Fermions at fillings 1/3, 3/7 and 2/3 of the lowest Landau level, with V₁ = 1 and V₅ = 1

Spin-polarized fermions on the infinite plane are confined to the lowest Landau level, with ν particles per flux quantum. A pair with relative angular momentum m costs Vₘ, with V₁ = 1 and V₅ = 1, and all others zero. We bound e, the least energy per particle, in this projected model.

Bounds are rounded outwards: lower ones down, and upper ones (the trial states' energies) up. Gaps and percentages come from the printed numbers.

The guiding centres Rⱼ have a structure factor s = ⟨|Σⱼ exp(ik·Rⱼ)|²⟩/N ≥ 0, averaged over angles and without the mean density's peak. Write x = k² and [f] = ∫s f exp(−x/2) dx. A particle has on average aₘ = 2ν − 2(−1)ᵐ + [Lₘ] ≥ 0 partners of relative angular momentum m, with Laguerre's Lₘ(x). The statistics make aₘ = 0 for even m. Pairs of holes can't be negative in number either, so aₘ ≥ 8 − 4/ν for odd m. With U = L₁ + L₅ = 2 − 6x + 5x² − (5/3)x³ + (5/24)x⁴ − (1/120)x⁵, e = ½ΣVₘaₘ = 2ν + 2 + [U]/2. Since s ≥ 0, any W ≤ U has [W] ≤ [U]. A certificate is a W whose moment the constraints bound from below. Interval arithmetic proves each inequality for all x > 0.

Those are the pair constraints. For three-fermion operators O, ⟨O†O + OO†⟩ ≥ 0 gives matrix conditions on the same unknowns. T2 is for a pair with odd m and a hole with angular momentum j about it, up to some m + j. Its diagonal is aₘ/4 + [ψ] ≥ 1, where ψ = 2(i!/(i + l)!) xˡ Lᵢ⁽ˡ⁾(x)² exp(−x/2), i = min(m, j) and l = |m − j|. T1 is for three particles, up to some total angular momentum, and starts with 3a₁ + a₃ ≥ 16 − 16/(3ν).

ν = 1/3. No short certificate was found that gains much.

ν = 3/7. No short certificate was found that gains much.

ν = 2/3. Take W = U.

So [W] = −8/3 + (a₁ − 2) + (a₅ − 2), and e ≥ 10/3 − 4/3 = 2.

Upper bounds come from Hartree–Fock states. Uniform occupation gives 2νΣVₘ, and each density wave adds its direct energy less its exchange. Laughlin's 1/p state has aₘ = 0 for m < p, so its energy is at most the largest that the constraints then allow. Three crystals that converged poorly are left out.

State | ν = 1/3 | ν = 3/7 | ν = 2/3
uniform occupation | 1.334 | 1.72 | 2.667
stripes | 0.735 (period 2.9) | 1.17 (period 2.9) | 2.368 (period 2.9)
triangular Wigner crystal | 1.172 | 1.41 | 2.586 (of holes)
triangular crystal of 2-particle bubbles | 1.059 | – | 2.530 (of holes)
Laughlin fluid | 1.716 (1/3) | – | –
triangular crystal of 3-particle bubbles | – | 1.39 | –
domains of Laughlin's 1/3 and 2/3 | – | 2.23 | 2.858

Optimized lower bounds follow, first from the pair constraints up to a given m, and last with one group of them left out.

Constraints | ν = 1/3 | ν = 3/7 | ν = 2/3 | Time
m ≤ 5 | 0 | 0 | 2.000 | <0.01 s
m ≤ 7 | 0 | 0 | 2.000 | 0.01 s
m ≤ 11 | 0 | 0 | 2.000 | 0.02 s
m ≤ 15 | 0 | 0 | 2.000 | 0.03 s
m ≤ 19 | 0 | 0 | 2.000 | 0.03 s
pairs and T1 to 15 | 0 | 0.40 | 2.000 | 0.1 s
pairs and T2 to 4 | 0 | 0 | 2.000 | 0.04 s
pairs and T2 to 10 | 0 | 0.41 | 2.000 | 0.2 s
pairs and T1 to 15 and T2 to 16 | 0.012 | 0.58 | 2.006 | 1 s
m ≤ 19 without aₘ ≥ 0 | −0.943 | −0.24 | 1.999 | –
m ≤ 19 without hole pairs | – | – | 1.528 | –

With gaps relative to the best trial energy:
At ν = 1/3, 0.012 ≤ e ≤ 0.735 (98%); T1 and T2 close 1.6% of the gap that pairs leave.
At ν = 3/7, 0.58 ≤ e ≤ 1.17 (50%); T1 and T2 close 50% of the gap that pairs leave.
At ν = 2/3, 2.006 ≤ e ≤ 2.368 (15%); T1 and T2 close 1.6% of the gap that pairs leave.

The first amplitudes at the relaxations' optima are uncertified. They're left out for ν = 1/3 and ν = 3/7.

m | 1 | 3 | 5 | 7
ν = 2/3: aₘ with pair constraints | 2.00 | 3.49 | 2.00 | 2.74
with T1 and T2 | 2.01 | 3.29 | 2.00 | 2.60
in the best trial state | 2.34 | 2.89 | 2.39 | 2.63